Freezing one spin at a time: a lower bound for 2,2′-bithiophene in the Hubbard model

The molecule is C₈H₆S₂, with the SMILES c1csc(-c2cccs2)c1. Its 10 heavy atoms, numbered in that order, have one π orbital each, and the 11 bonds are 1–2–…–9, 1–10, 4–10 and 5–9. The Hamiltonian is H = −t Σ hᵢⱼ + Σ εᵢnᵢ + U Σ nᵢ↑nᵢ↓, where hᵢⱼ = Σσ (c†ᵢσ cⱼσ + h.c.) hops along a bond. Here t = 1 and U = 4, so energies are in units of t. The site energy εᵢ is −3 on sulfurs 3 and 9, and 0 elsewhere.

We bound E₀, the lowest energy of this finite lattice model with 12 π electrons, from below using only 10×10 matrices.

Bounds are rounded outwards (lower ones down, upper ones up), unless marked “about”. Gaps and percentages come from the printed numbers.

The Hückel levels are −3.722, −3.556, −1.513, −1.347, −1, −0.332, 0.690, 1.301, 1.544 and 1.934, so 12 free electrons close a shell below a gap of 1.022. Minimizing the one-body part and the interaction separately gives about −14.94. From above, the best determinant found, which breaks spin symmetry with |n↑ − n↓| up to 0.75, gives −8.652 and a Lanczos vector of spin 0 over 44,100 determinants gives E₀ ≤ −9.855, a correlation energy of 1.203.

Every multiplet has a state with six electrons of each spin. Write H = H↑ + H↓, where H↑ has the up spins' one-body terms and half of the interaction. The down electrons don't move in H↑ (a Falicov–Kimball model), so its minimum is found by freezing them on six atoms, raising those by 2, and filling the lowest six levels. H↓ has the same minimum. There are 210 patterns, in 110 symmetry classes, and all were bounded in interval arithmetic in 0.01 s. These are the lowest eight and the highest two. A bond is cut if just one of its ends holds a frozen electron.

frozen on | equivalent patterns | bonds cut | moving electrons there | energy ≥
{1, 4, 5, 6, 7, 8} | 2 | 6 | 2.37 | −6.1054
{2, 4, 5, 6, 7, 10} | 2 | 6 | 2.38 | −6.0688
{1, 2, 5, 6, 7, 10} | 2 | 5 | 2.37 | −6.0515
{1, 2, 4, 5, 6, 8} | 2 | 8 | 2.43 | −6.0454
{1, 4, 5, 6, 7, 10} | 1 | 4 | 2.35 | −6.0445
{1, 2, 4, 6, 7, 8} | 2 | 7 | 2.42 | −6.0377
{2, 4, 5, 6, 7, 8} | 2 | 6 | 2.40 | −6.0297
{2, 4, 5, 6, 8, 10} | 1 | 8 | 2.46 | −6.0046
{1, 2, 3, 6, 9, 10} | 2 | 6 | 3.20 | −4.3315
{3, 5, 6, 7, 8, 9} | 2 | 3 | 3.32 | −4.1153

With {1, 4, 5, 6, 7, 8} frozen, the filled levels are −3.517, −3.384, −0.766, −0.099, 0.488 and 1.172, and the next is 2.250. Before rounding, the filled levels add up to the table's first energy, so E₀ ≥ 2×(−6.1054) = −12.2108. That closes 54% of the distance from −14.94 to the upper bound and leaves 196% of the correlation energy.

Nothing yet makes the frozen and the moving electrons share one density, as the two spins do at Sᶻ = 0 in any multiplet. Adding Σ wᵢ(nᵢ↑ − nᵢ↓) to H↑ and subtracting it from H↓ leaves H unchanged, and keeps the halves mirror images. A moving electron now pays wᵢ and a frozen one −wᵢ. The table gives mean densities per spin and atom for the pattern above, each rounded on its own, and tuned values of w, with w₁ = 0.

equivalent atoms | frozen | moving | trial state | w
1, 7 | 1 | 0.38 | 0.53 | 0
2, 8 | 1/2 | 0.63 | 0.53 | 0.01
3, 9 | 0 | 0.96 | 0.88 | 0.47
4, 5 | 1 | 0.41 | 0.53 | −0.03
6, 10 | 1/2 | 0.63 | 0.53 | 0.02

lowest patterns now | bonds cut | filled levels' sum ≥ | Σw over the pattern | energy ≥
{1, 4, 5, 6, 8, 9} | 6 | −4.7423 | 0.44 | −5.1823
{2, 3, 4, 6, 8, 9} | 7 | −4.2306 | 0.95 | −5.1806
{2, 3, 5, 6, 7, 10} | 7 | −4.6892 | 0.49 | −5.1792
{1, 3, 4, 6, 8, 9} | 9 | −4.2385 | 0.94 | −5.1785
{1, 4, 6, 7, 8, 9} | 7 | −4.7067 | 0.47 | −5.1767
{2, 3, 4, 6, 7, 8} | 5 | −4.6955 | 0.48 | −5.1755

So E₀ ≥ 2×(−5.1823) = −10.3646, and the gap shrinks by 78%, to 42% of the correlation energy. For other electron numbers N the same steps give:

U | N | a lowest pattern at w = 0 | bonds cut | E₀ ≥ | with tuned w | E₀ ≤ (determinant)
4 | 10 | {2, 4, 6, 8, 10} | 9 | −17.495 | −13.572 | −11.576
4 | 14 | {1, 2, 4, 5, 6, 7, 10} | 4 | −4.805 | −3.315 | −1.834